A parabolic quantum dot with Rashba coupling and an exchange field

An electron in the continuum plane has H = ½π² + ½r² + 2(σ_xπ_y − σ_yπ_x) − 0.25σ_z, with π = p, Pauli matrices σ and ħ = m = e = 1. Enclose E, the second level with J = L_z + σ_z/2 = 3/2.

Bounds, including intermediate ones, are rounded outwards (lower ones down, upper ones up). Relative gaps and percentages come from the printed numbers.

With n₊ and n₋ circular quanta, L_z = n₊ − n₋ and the energy is 1 + n₊ + n₋ − 0.25σ_z. The coupling raises n₊ while turning ↑ to ↓, with the squared element 4(n₊ + 1), and raises n₋ while turning ↓ to ↑, with 4(n₋ + 1). The sector is a chain with energies aᵢ and bonds bᵢ from i to i + 1:
i | n₊, n₋, spin | aᵢ | bᵢ²
0 | 1, 0, ↑ | 1.75 | 8
1 | 2, 0, ↓ | 3.25 | 4
2 | 2, 1, ↑ | 3.75 | 12
3 | 3, 1, ↓ | 5.25 | 8
4 | 3, 2, ↑ | 5.75 | 16
5 | 4, 2, ↓ | 7.25 | 12
6 | 4, 3, ↑ | 7.75 | 20
7 | 5, 3, ↓ | 9.25 | 16
8 | 5, 4, ↑ | 9.75 | 24
9 | 6, 4, ↓ | 11.25 | 20
10 | 6, 5, ↑ | 11.75 | 28
11 | 7, 5, ↓ | 13.25 | 24
12 | 7, 6, ↑ | 13.75 | 32
13 | 8, 6, ↓ | 15.25 | 28

Cutting the chain gives upper bounds. For lower bounds, Cauchy–Schwarz trades each bond b of the tail for shifts −w and −b²/w of its two sites. If the tail then stays above ε, there are at most as many levels below ε as negative pivots dᵢ = aᵢ − ε − bᵢ²/dᵢ₊₁.

Keep 6 sites, with w alternating between 2.6 and 3.1 from b₅ on. Site 6 becomes 7.75 − 3.1 − 12/2.6 ≥ 0.03, and site 7 becomes 9.25 − 2.6 − 20/3.1 ≥ 0.19. Every two sites these rise by 0.46 and 0.71. At ε = 0.00:
  d₅ = 7.25 − 2.6 ≈ 4.65
  d₄ = 5.75 − 16/4.65 ≈ 2.30914
  d₃ = 5.25 − 8/2.30914 ≈ 1.7855
  d₂ = 3.75 − 12/1.7855 ≈ −2.9708
  d₁ = 3.25 + 4/2.9708 ≈ 4.5964
  d₀ = 1.75 − 8/4.5964 ≈ 0.0095
With one negative pivot, E ≥ 0.00. The plain cut at ε = 0.31 has
  d₅ = 6.94
  d₄ = 5.44 − 16/6.94 ≈ 3.134524
  d₃ = 4.94 − 8/3.134524 ≈ 2.38778
  d₂ = 3.44 − 12/2.38778 ≈ −1.5856
  d₁ = 2.94 + 4/1.5856 ≈ 5.463
  d₀ = 1.44 − 8/5.463 ≈ −0.024
With two negative pivots, E ≤ 0.31.

Keep 12 sites, with w alternating between 2.2 and 2.5 from b₁₁ on. Site 12 becomes 13.75 − 2.5 − 24/2.2 ≥ 0.34090, and site 13 becomes 15.25 − 2.2 − 32/2.5 ≥ 0.25000. Every two sites these rise by 0.18 and 0.40. At ε = 0.02531:
  d₁₁ = 13.22469 − 2.2 ≈ 11.02469
  d₁₀ = 11.72469 − 28/11.02469 ≈ 9.184936
  d₉ = 11.22469 − 20/9.184936 ≈ 9.047212
  d₈ = 9.72469 − 24/9.047212 ≈ 7.071939
  d₇ = 9.22469 − 16/7.071939 ≈ 6.962227
  d₆ = 7.72469 − 20/6.962227 ≈ 4.852046
  d₅ = 7.22469 − 12/4.852046 ≈ 4.7515065
  d₄ = 5.72469 − 16/4.7515065 ≈ 2.357337
  d₃ = 5.22469 − 8/2.357337 ≈ 1.83103
  d₂ = 3.72469 − 12/1.83103 ≈ −2.828998
  d₁ = 3.22469 + 4/2.828998 ≈ 4.638618
  d₀ = 1.72469 − 8/4.638618 ≈ 0.000038
With one negative pivot, E ≥ 0.02531. The plain cut at ε = 0.02561 has
  d₁₁ = 13.22439
  d₁₀ = 11.72439 − 28/13.2244 ≈ 9.60709
  d₉ = 11.22439 − 20/9.60709 ≈ 9.14259
  d₈ = 9.72439 − 24/9.14259 ≈ 7.09931
  d₇ = 9.22439 − 16/7.09931 ≈ 6.97065
  d₆ = 7.72439 − 20/6.97065 ≈ 4.85522
  d₅ = 7.22439 − 12/4.85522 ≈ 4.75282
  d₄ = 5.72439 − 16/4.75282 ≈ 2.35797
  d₃ = 5.22439 − 8/2.35797 ≈ 1.83164
  d₂ = 3.72439 − 12/1.83164 ≈ −2.82712
  d₁ = 3.22439 + 4/2.82712 ≈ 4.63926
  d₀ = 1.72439 − 8/4.63926 ≈ −0.000023
With two negative pivots, E ≤ 0.02561.

In exact arithmetic, with gaps relative to the oscillator energy 1:
sites | first w | lower | upper | relative gap | seconds
2 | 2.4 | −1.1 | 5.5 | 6.6 | 0.04
3 | 3.6 | −0.9 | 3.1 | 4.0 | 0.04
4 | 3 | −0.5 | 1.2 | 1.7 | 0.04
5 | 3.7 | −0.08 | 0.65 | 0.73 | 0.05
6 | 2.6 | 0.00 | 0.31 | 0.31 | 0.04
8 | 2.3 | 0.024 | 0.074 | 0.050 | 0.05
10 | 2.2 | 0.0252 | 0.0302 | 0.0050 | 0.04
12 | 2.2 | 0.02531 | 0.02561 | 3.0e-4 | 0.04
15 | 2.4 | 0.0253307 | 0.0253326 | 1.9e-6 | 0.05
18 | 2.1 | 0.0253308054 | 0.0253308102 | 4.8e-9 | 0.05

The eigenstate's weights on sites 0 to 11 are about 0.2267, 0.0843, 0.0421, 0.1508, 0.2171, 0.1538, 0.0784, 0.0324, 0.0103, 0.0030, 7.2e-4 and 1.6e-4, with the rest further along (uncertified). The unrounded weights of all sites give ⟨σ_z⟩ ≈ 0.151. Second-order perturbation theory from site 1 gives 3.25 + 8/1.5 − 4/0.5 ≈ 0.583, which is above the best upper bound by 56% of 1.

The lowest level at six values of J:
J | without the coupling | lower | upper
3/2 | 1.75 | −1.18015 | −1.18014
1/2 | 0.75 | −1.46422 | −1.46421
−1/2 | 1.25 | −1.44435 | −1.44434
−3/2 | 2.25 | −1.15384 | −1.15383
−5/2 | 3.25 | −0.73359 | −0.73358
−7/2 | 4.25 | −0.23540 | −0.23539
Of these, J = 1/2 is the lowest.